Sums of squares for the interacting cluster chain

Each site n ∈ ℤ has a spin ½, with Pauli matrices Xₙ, Yₙ, Zₙ, and

H = Σₙ [−XₙZₙ₊₁Xₙ₊₂ − Zₙ − 0.75 ZₙZₙ₊₁].

Bound the ground-state energy per site, e, by writing H as a constant plus squares.

Bounds are rounded outwards (lower ones down, upper ones up), but values after ≈ are rounded to the nearest. Gaps come from the printed numbers, unless stated otherwise.

Term by term, e ≥ −2.75. Anticommuting terms do better: (−X₁Z₂X₃ − Z₁)² = 2, which leaves −0.75Z₁Z₂, so e ≥ −√2 − 0.75 ≥ −2.165.

A square A†A has a nonnegative mean, and a Pauli string's lies in [−1, 1]. Write ≃ for equality once summed over translates.
A = 9 − 6Z₁ − 3Z₁Z₂ − 4X₁Z₂X₃ has A†A = 142 − 108Z₁ + 36Z₂ − 54Z₁Z₂ − 72X₁Z₂X₃ ≃ 142 − 72Z₁ − 54Z₁Z₂ − 72X₁Z₂X₃.
The summand of H is then ≃ (1/72) A†A − 71/36, so e ≥ −71/36 ≈ −1.9722.

A better choice:
B = 2 − 9iY₁X₃ − 10X₁Z₂X₃ + 4X₃Z₄X₅ has B†B = 201 − 180Z₁Z₂ − 40X₁Z₂X₃ + 16X₃Z₄X₅ − 80X₁Z₂Z₄X₅ ≃ 201 − 180Z₁Z₂ − 24X₁Z₂X₃ − 80X₁Z₂Z₄X₅.
C = 12 − 8Z₃ − 3Z₃Z₄ − 3X₁Z₂X₃ − 3X₃Z₄X₅ has C†C = 235 − 192Z₃ + 48Z₄ − 72Z₃Z₄ − 72X₁Z₂X₃ − 72X₃Z₄X₅ + 18X₁Z₂Z₄X₅ ≃ 235 − 144Z₁ − 72Z₁Z₂ − 144X₁Z₂X₃ + 18X₁Z₂Z₄X₅.
The summand of H is then ≃ (1/672) B†B + (3/448) C†C − 839/448 − (1/28) Z₁ − (1/672) X₁Z₂Z₄X₅, so e ≥ −839/448 − 1/28 − 1/672 = −2567/1344 ≈ −1.9100.

Matrix-product states of bond dimension χ give e ≤ −1.800 (χ = 2), −1.8531 (χ = 4) and −1.8532 (χ = 8 to 32). From its unrounded means, the best has ⟨B†B⟩ = 26 and ⟨C†C⟩ = 2.24. With their weights these contribute 0.0387 + 0.0150 = 0.0537 to its excess of about 0.0568 over −2567/1344, and the leftover strings the rest. The best product state found has −1.7500, which puts the correlation energy at about 0.1032. Gaps to −1.8532 below are fractions of that.

A semidefinite program finds the best squares built from all strings, of limited length, in a window of sites, with leftover terms of H bounded by their size:

most factors | most sites spanned | window | strings | e ≥ | gap | time
1 | 1 | 4 | 13 | −2.75 | 869% | 0.02 s
1 | 1 | 12 | 37 | −2.75 | 869% | 0.02 s
2 | 2 | 4 | 40 | −1.953 | 97% | 0.02 s
2 | 2 | 10 | 112 | −1.8622 | 8.7% | 0.05 s
2 | 3 | 6 | 100 | −1.875 | 21% | 0.05 s
3 | 3 | 4 | 112 | −1.953 | 97% | 0.04 s
3 | 3 | 6 | 208 | −1.875 | 21% | 0.1 s
2 | 3 | 10 | 184 | −1.8578 | 4.5% | 0.1 s
3 | 3 | 8 | 304 | −1.8589 | 5.5% | 0.6 s
3 | 3 | 12 | 496 | −1.8544 | 1.2% | 5 s
3 | 4 | 6 | 397 | −1.875 | 21% | 0.5 s
4 | 4 | 6 | 640 | −1.875 | 21% | 2 s

So −1.8544 ≤ e ≤ −1.8532. The lower bound comes from the row (3, 3, 12), by a separate certificate that is not printed. The row (2, 3, 10) falls from −1.8578 to −1.8617 when the squares may not use Yₙ anywhere, −1.8614 without Xₙ, −1.8586 without YₙZₙ₊₁, −1.8586 without ZₙYₙ₊₁, −1.8584 without ZₙXₙ₊₁ and −1.8584 without XₙZₙ₊₁. Dropping XₙXₙ₊₁ or XₙYₙ₊₁ alone widens its unrounded gap by under 3%. Other strings, which it uses no more than these, were not tested.

uncertified mean | best row's optimum | trial state
XₙZₙ₊₁Xₙ₊₂ | 0.220 | 0.214
Zₙ | 0.952 | 0.954
ZₙZₙ₊₁ | 0.910 | 0.914
XₙZₙ₊₁Zₙ₊₃Xₙ₊₄ | 0.085 | 0.068